At which order in the interaction does each density-matrix bound fail? Silirene (C₂H₄Si), (8e, 8o)

The model geometry is C2v, with these bond lengths in Å: C1–C2 1.34; each Si–C 1.82; C1–H1, C2–H2 1.09; Si–H3, Si–H4 1.49. Angles: H3–Si–C1 122°, H1–C1–Si 155°. Dihedrals: C2–Si–C1–H1 180°, H3–Si–C1–C2 about 104°. H is the Coulomb Hamiltonian of 8 electrons in the 8 active orbitals of a ¹A₁ CASSCF/cc-pVDZ solution, with 11 inner orbitals (6 a₁, 2 b₁, 3 b₂) kept full. The orbitals listed are the canonical Hartree–Fock orbitals of this H. This finite model is defined by its integrals in double precision, and its lower bounds say nothing about the continuum.

Orbitals (C2v labels; main atomic weights):
1 (a₁): σ(C–C, Si–C); C 2p 47%, C 2s 36%
2 (a₁): σ(C–C, Si–C); C 2p 78%, Si 3p 11%
3 (b₂): mixed; Si 3p 41%, C 2p 39%
4 (b₁): mixed; C 2p 94%
5 (a₂): mixed; C 2p 99%
6 (b₂): σ*(Si–C); Si 3p 53%, C 2p 30%
7 (a₁): σ*(Si–C); Si 3s 31%, C 2s 18%, Si 3p 18%, non-valence 12%
8 (b₂): σ*(C1–C2); C 2p 55%, C 2s 42%

The determinant Φ with occupations |22220000⟩ lies at −366.9113 hartree. E is H's lowest singlet eigenvalue, in millihartree (mEh) from there, and −E will be called the correlation energy. Now let F be Φ's Fock operator and H(λ) = F + λ(H − F), with integrals again in double precision. E(λ) is its lowest singlet eigenvalue minus ⟨Φ|H(λ)|Φ⟩. How do the lower bounds on E(λ)/λ² depend on λ?

Energy bounds are rounded outwards (lower ones down, upper ones up). The gaps and percentages that follow come from the printed numbers.

⟨H⟩ is linear in the one- and two-electron density matrices (the moments), so its minimum under conditions that every state obeys is a lower bound, here certified in interval arithmetic. The minimizing moments are called the optimum. With annihilators a, occupations n = a†a and their total N, ⟨B†B⟩ ≥ 0 for any linear combination B of monomials aa (D), a†a† (Q) or a†a (G). For aaa (T1) or a†aa (T2), the three-electron terms cancel in ⟨B†B + BB†⟩ ≥ 0. The moments are spin-invariant, and obey the sum rules ⟨X(N − 8)⟩ = ⟨XS_z⟩ = 0 for X = 1 or a†a.

The orbital energies are −959, −484, −421, −402, 290, 406, 548, 903 mEh. As λ → 0, E/λ² tends to the MP2 energy. In it, moving electrons i,j → a,b gives −c(x² + y² − xy)/Δ, with the repulsion integrals x = (i,a|j,b) and y = (i,b|j,a), the rise Δ in orbital energies, and c = 1, 2 or 4 orderings of the indices. The largest terms are:
4,4 → 5,5: (4,5|4,5) = 137, so −137²/1384 = −13.6
2,4 → 5,8: (2,5|4,8) = 6 and (2,8|4,5) = 73, so −4×(6² + 73² − 6×73)/2079 = −9.5
1,4 → 5,8: (1,5|4,8) = −25 and (1,8|4,5) = −85, so −4×(25² + 85² − 25×85)/2554 = −9.0
2,3 → 6,7: (2,6|3,7) = 46 and (2,7|3,6) = 62, so −4×(46² + 62² − 46×62)/1859 = −6.7
3,4 → 5,7: (3,5|4,7) = −11 and (3,7|4,5) = −56, so −4×(11² + 56² − 11×56)/1661 = −6.4
2,4 → 5,6: (2,5|4,6) = −7 and (2,6|4,5) = −49, so −4×(7² + 49² − 7×49)/1582 = −5.3
3,3 → 6,6: (3,6|3,6) = 91, so −91²/1654 = −5.0
From unrounded integrals, all terms add up to −83.61 (uncertified).

Bounds on E/λ², from above by the numerically exact full-CI state Ψ, with each gap as a share of that correlation energy. Pauli caps each spin orbital at one electron, and – was not solved.
λ | weight of Φ | upper | D+Pauli | DQ | DG | DQG | DQG+T1 | DQG+T1+T2
1/32 | 0.99996 | −83.988 | −41387 (49177%) | −449 (435%) | −91.45 (8.9%) | −88.45 (5.3%) | −85.049 (1.3%) | –
1/16 | 0.99983 | −84.373 | −21414 (25280%) | −452 (436%) | −91.92 (8.9%) | −88.90 (5.4%) | −85.442 (1.3%) | –
1/8 | 0.9993 | −85.1672 | −11432 (13323%) | −457 (437%) | −92.92 (9.1%) | −89.84 (5.5%) | −86.260 (1.3%) | −85.1689 (0.0020%)
1/4 | 0.9971 | −86.8548 | −6445 (7320%) | −468 (439%) | −95.08 (9.5%) | −91.90 (5.8%) | −88.031 (1.4%) | −86.8642 (0.011%)
1/2 | 0.9871 | −90.7185 | −3935 (4238%) | −493 (443%) | −100.22 (10%) | −96.80 (6.7%) | −92.237 (1.7%) | −90.7798 (0.068%)
1 | 0.933 | −101.543 | −2582 (2443%) | −634 (524%) | −115.31 (14%) | −111.26 (9.6%) | −104.95 (3.4%) | −102.019 (0.47%)
2 | 0.227 | −174.97 | −1774 (914%) | −1417 (710%) | −203.9 (17%) | −196.4 (12%) | −185.20 (5.8%) | −178.66 (2.1%)
−1/2 | 0.9906 | −78.3654 | −5437 (6838%) | −415 (430%) | −85.04 (8.5%) | −82.46 (5.2%) | −79.698 (1.7%) | −78.3935 (0.036%)
−1 | 0.967 | −74.1786 | −3306 (4357%) | −427 (476%) | −81.14 (9.4%) | −78.80 (6.2%) | −76.38 (3.0%) | −74.3215 (0.19%)
seconds at λ = 1 | – | – | 0.06 | 0.08 | 0.1 | 0.2 | 0.4 | 2.0

If a gap in E goes as λᵖ, then doubling λ multiplies the gap in E/λ² by 2ᵖ⁻².
conditions | λ | p
D+Pauli | 1/32 to 1/16 | 2 + log₂(21329.627/41303.012) = 1.0
DQ | 1/32 to 1/16 | 2 + log₂(367.627/365.012) = 2.0
DG | 1/32 to 1/16 | 2 + log₂(7.547/7.462) = 2.0
DQG | 1/32 to 1/16 | 2 + log₂(4.527/4.462) = 2.0
DQG+T1 | 1/32 to 1/16 | 2 + log₂(1.069/1.061) = 2.0
DQG+T1+T2 | 1/8 to 1/4 | 2 + log₂(0.0094/0.0017) = 4.5
To judge by these couplings: D+Pauli fails already at first order; DQ, DG, DQG and DQG+T1 get the second-order (MP2) term wrong; DQG+T1+T2 has an error that falls much faster than λ².

An eigenvalue is the least value of a condition's mean square over B with coefficients of norm 1. These are uncertified, like the moments below (– if above −10⁻⁵).
λ | 1/8 | 1/4 | 1/2 | 1 | 2 | −1/2 | −1
G at the DQ optimum | −0.024 | −0.093 | −0.34 | −2.4 | −3.0 | −0.26 | −0.72
T1 at the DQG optimum | −0.00007 | −0.00033 | −0.0016 | −0.0085 | −0.079 | −0.00059 | −0.0017
T2 at the DQG optimum | −0.00010 | −0.00044 | −0.0021 | −0.012 | −0.12 | −0.00099 | −0.0029

At λ = 1/4, the DQ optimum violates G, for example on orbitals 6, 7 [σ*(Si–C)]. Take B₁ = a†₆↑a₇↑ and B₂ = a†₇↓a₆↓.
rounded mean of | Ψ | DQ
B₁†B₁ = (1−n₆↑)n₇↑ = n₇↑ − n₆↑n₇↑ | 0.0005 | −0.0005
B₂†B₂ = n₆↓(1−n₇↓) = n₆↓ − n₆↓n₇↓ | 0.0007 | −0.0005
B₁†B₂ = a†₇↑a₆↑a†₇↓a₆↓ = a†₇↑a†₇↓a₆↓a₆↑ | 0.0002 | 0.0034
The last column's −0.0005 for B₁ is already impossible, and the cross term makes it worse. For B = B₁ − B₂, ⟨B†B⟩ = −0.0005 − 0.0005 − 2×0.0034 = −0.0078, against 0.0008 in Ψ.

At λ = 1/4, the DQG optimum violates T1, for example on orbitals 3, 4, 5 [mixed] and 7 [σ*(Si–C)]. Take B₁ = a₇↑a₄↑a₃↓ and B₂ = a₅↑a₄↓a₄↑ (braces are anticommutators).
rounded mean of | Ψ | DQG
{B₁†, B₁} = n₃↓n₄↑n₇↑ + (1−n₃↓)(1−n₄↑)(1−n₇↑) = 1 − n₃↓ − n₄↑ − n₇↑ + n₃↓n₄↑ + n₃↓n₇↑ + n₄↑n₇↑ | 0.00034 | 0.00030
{B₂†, B₂} = n₄↑n₄↓n₅↑ + (1−n₄↑)(1−n₄↓)(1−n₅↑) | 0.00006 | −0.00002
{B₁†, B₂} = −[n₄↑ + (1−n₄↑)]a†₃↓a†₇↑a₅↑a₄↓ = −a†₃↓a†₇↑a₅↑a₄↓ | −0.00006 | −0.00021
The last column's −0.00002 for B₂ is already impossible, and the cross term makes it worse. For B = B₁ + 2B₂, ⟨B†B + BB†⟩ = 0.00030 − 4×0.00002 − 4×0.00021 = −0.00062, against 0.00034 in Ψ.

At λ = 1/4, the DQG optimum violates T2, for example on orbitals 4, 5 [mixed] and 7 [σ*(Si–C)]. Take B₁ = a†₅↓a₇↑a₄↑ and B₂ = a†₇↓a₅↑a₄↑.
rounded mean of | Ψ | DQG
{B₁†, B₁} = n₄↑(1−n₅↓)n₇↑ + (1−n₄↑)n₅↓(1−n₇↑) = n₅↓ − n₄↑n₅↓ + n₄↑n₇↑ − n₅↓n₇↑ | 0.00108 | 0.00099
{B₂†, B₂} = n₄↑n₅↑(1−n₇↓) + (1−n₄↑)(1−n₅↑)n₇↓ | 0.00006 | −0.00001
{B₁†, B₂} = −[n₄↑ + (1−n₄↑)]a†₇↑a†₇↓a₅↓a₅↑ = −a†₇↑a†₇↓a₅↓a₅↑ | −0.00011 | −0.00031
The last column's −0.00001 for B₂ is already impossible, and the cross term makes it worse. For B = B₁ + 3B₂, ⟨B†B + BB†⟩ = 0.00099 − 9×0.00001 − 6×0.00031 = −0.00096, against 0.00096 in Ψ.

At λ = 2, the DQ optimum violates G, for example on orbitals 7 [σ*(Si–C)] and 8 [σ*(C1–C2)]. For B = a†₇↑a₈↓, B†B = (1−n₇↑)n₈↓ = n₈↓ − n₇↑n₈↓ has the mean 0.076 in Ψ, but −0.582 in that optimum.

At λ = −1, the DG optimum violates Q, for example on orbitals 4, 5 [mixed]. Take B₁ = a†₅↑a†₅↓ and B₂ = a†₄↑a†₄↓.
rounded mean of | Ψ | DG
B₁†B₁ = (1−n₅↑)(1−n₅↓) = 1 − n₅↑ − n₅↓ + n₅↑n₅↓ | 0.9780 | 0.9777
B₂†B₂ = (1−n₄↑)(1−n₄↓) = 1 − n₄↑ − n₄↓ + n₄↑n₄↓ | 0.0067 | 0.0061
B₁†B₂ = a₅↓a₅↑a†₄↑a†₄↓ = a†₄↑a†₄↓a₅↓a₅↑ | 0.0799 | 0.0856
In the last column the cross term's size exceeds the Cauchy–Schwarz limit √(0.9777×0.0061) = 0.0772. For B = B₁ − 9B₂, ⟨B†B⟩ = 0.9777 + 81×0.0061 − 18×0.0856 = −0.0690, against 0.0825 in Ψ.

The DQ gap is 39 times the DG gap with repulsion (λ = 1), and 51 times it with attraction (λ = −1).